Seven strictly correlated electrons in a row of four Gaussian dots

On a continuous line, the density ρ is a sum of normalized peaks, with weights 2 for exp(−x²), 2 for exp(−0.25(x − 3)²), 2.5 for exp(−0.25(x − 7)²) and 0.5 for exp(−(x − 10)²). Pairs at distance d repel with w = 1/d. V is the least mean repulsion of any plan, a joint distribution of the seven positions with density ρ.

Bounds on the repulsion are rounded outwards (lower ones down, upper ones up). Gaps come from the printed numbers.

Let N(x) be the mean number to the left of x. For falling, convex w, Seidl's plan is optimal (Colombo, De Pascale and Di Marino): draw t uniformly from (0, 1), and put the electrons where N(x) = t, t + 1, t + 2, t + 3, t + 4, t + 5 and t + 6. It keeps the count in every interval as steady as whole numbers allow. Here the electrons' territories meet at x = −0.03, 1.00, 2.99, 4.92, 6.66 and 8.19.

To bound its energy, cut t into K equal slices. Since w is convex, a pair's mean repulsion in a slice is at least w at its mean distance (Jensen), and at most the chord of w there, drawn across all distances that the positions' ranges allow (w at the least, if they are unbounded). For K = 5, with the chords from unrounded positions:
t | ranges of the positions | mean positions | repulsion ≥ | ≤
0 to 0.2 | −∞ to −0.92, −0.03 to 0.14, 1.00 to 1.38, 2.99 to 3.34, 4.92 to 5.33, 6.66 to 6.94, 8.19 to 8.63 | −1.25, 0.06, 1.18, 3.16, 5.13, 6.80, 8.40 | 7.04 | 7.74
0.2 to 0.4 | −0.92 to −0.61, 0.14 to 0.31, 1.38 to 1.83, 3.34 to 3.69, 5.33 to 5.72, 6.94 to 7.22, 8.63 to 9.16 | −0.75, 0.23, 1.60, 3.51, 5.53, 7.08, 8.89 | 7.11 | 7.35
0.4 to 0.6 | −0.61 to −0.39, 0.31 to 0.50, 1.83 to 2.26, 3.69 to 4.07, 5.72 to 6.06, 7.22 to 7.51, 9.16 to 9.71 | −0.494, 0.406, 2.051, 3.880, 5.889, 7.362, 9.435 | 6.98 | 7.20
0.6 to 0.8 | −0.39 to −0.20, 0.50 to 0.72, 2.26 to 2.64, 4.07 to 4.48, 6.06 to 6.37, 7.51 to 7.82, 9.71 to 10.28 | −0.29, 0.61, 2.45, 4.28, 6.21, 7.66, 9.98 | 6.82 | 7.02
0.8 to 1 | −0.20 to −0.03, 0.72 to 1.00, 2.64 to 2.99, 4.48 to 4.92, 6.37 to 6.66, 7.82 to 8.19, 10.28 to ∞ | −0.114, 0.854, 2.815, 4.699, 6.512, 8.000, 10.751 | 6.54 | 6.92

Averaging over the slices, with the last upper bound standing for V in gap/V:
K | V ≥ | V ≤ | gap/V | time
1 | 6.82 | no bound | – | 0.02 s
2 | 6.87 | 9.26 | 35% | 0.03 s
5 | 6.898 | 7.246 | 5.0% | 0.06 s
20 | 6.9106 | 6.9383 | 0.40% | 0.3 s
100 | 6.91166 | 6.91387 | 0.032% | 1 s
500 | 6.911769 | 6.912025 | 0.0037% | 7 s

The dual certificate is the Kantorovich potential u, whose slope at x is the leftward force from the other electrons when one is at x. With u(−∞) = 0, uncertified and from unrounded positions:
x | ρ | N(x) | the others | u′ | u
−1 | 0.43 | 0.162 | 0.1, 1.3, 3.3, 5.3, 6.9, 8.5 | 1.11 | 2.12
0 | 1.2 | 1.034 | −1.5, 1.1, 3.0, 5.0, 6.7, 8.3 | 0.64 | 3.47
1 | 0.62 | 2.000 | −3.1, 0.0, 3.0, 4.9, 6.7, 8.2 | −0.64 | 2.95
2 | 0.46 | 2.475 | −0.5, 0.4, 3.8, 5.8, 7.3, 9.4 | −0.12 | 2.55
3 | 0.58 | 3.006 | −2.0, 0.0, 1.0, 4.9, 6.7, 8.2 | −0.02 | 2.54
4 | 0.51 | 3.563 | −0.4, 0.5, 2.2, 6.0, 7.5, 9.6 | −0.07 | 2.48
5 | 0.47 | 4.039 | −1.5, 0.0, 1.1, 3.1, 6.7, 8.3 | 0.04 | 2.48
6 | 0.61 | 4.565 | −0.4, 0.5, 2.2, 4.0, 7.5, 9.6 | 0.17 | 2.60
7 | 0.72 | 5.245 | −0.8, 0.2, 1.5, 3.4, 5.4, 8.7 | −0.22 | 2.64
8 | 0.56 | 5.901 | −0.1, 0.9, 2.8, 4.7, 6.5, 10.7 | −0.48 | 2.24
9 | 0.36 | 6.343 | −0.7, 0.3, 1.7, 3.6, 5.6, 7.1 | −0.45 | 1.72
10 | 0.36 | 6.708 | −0.3, 0.6, 2.5, 4.3, 6.2, 7.7 | −0.32 | 1.34
11 | 0.12 | 6.955 | −0.1, 0.9, 2.9, 4.8, 6.6, 8.1 | −0.23 | 1.06

Moving the peaks, with their shapes fixed (K = 200):
centres | V ≥ | V ≤
0, 1.5, 3.5, 5 | 11.5727 | 11.5744
0, 2.25, 5.25, 7.5 | 8.6622 | 8.6635
0, 4.5, 10.5, 15 | 5.14634 | 5.14699
0, 6, 14, 20 | 4.37177 | 4.37242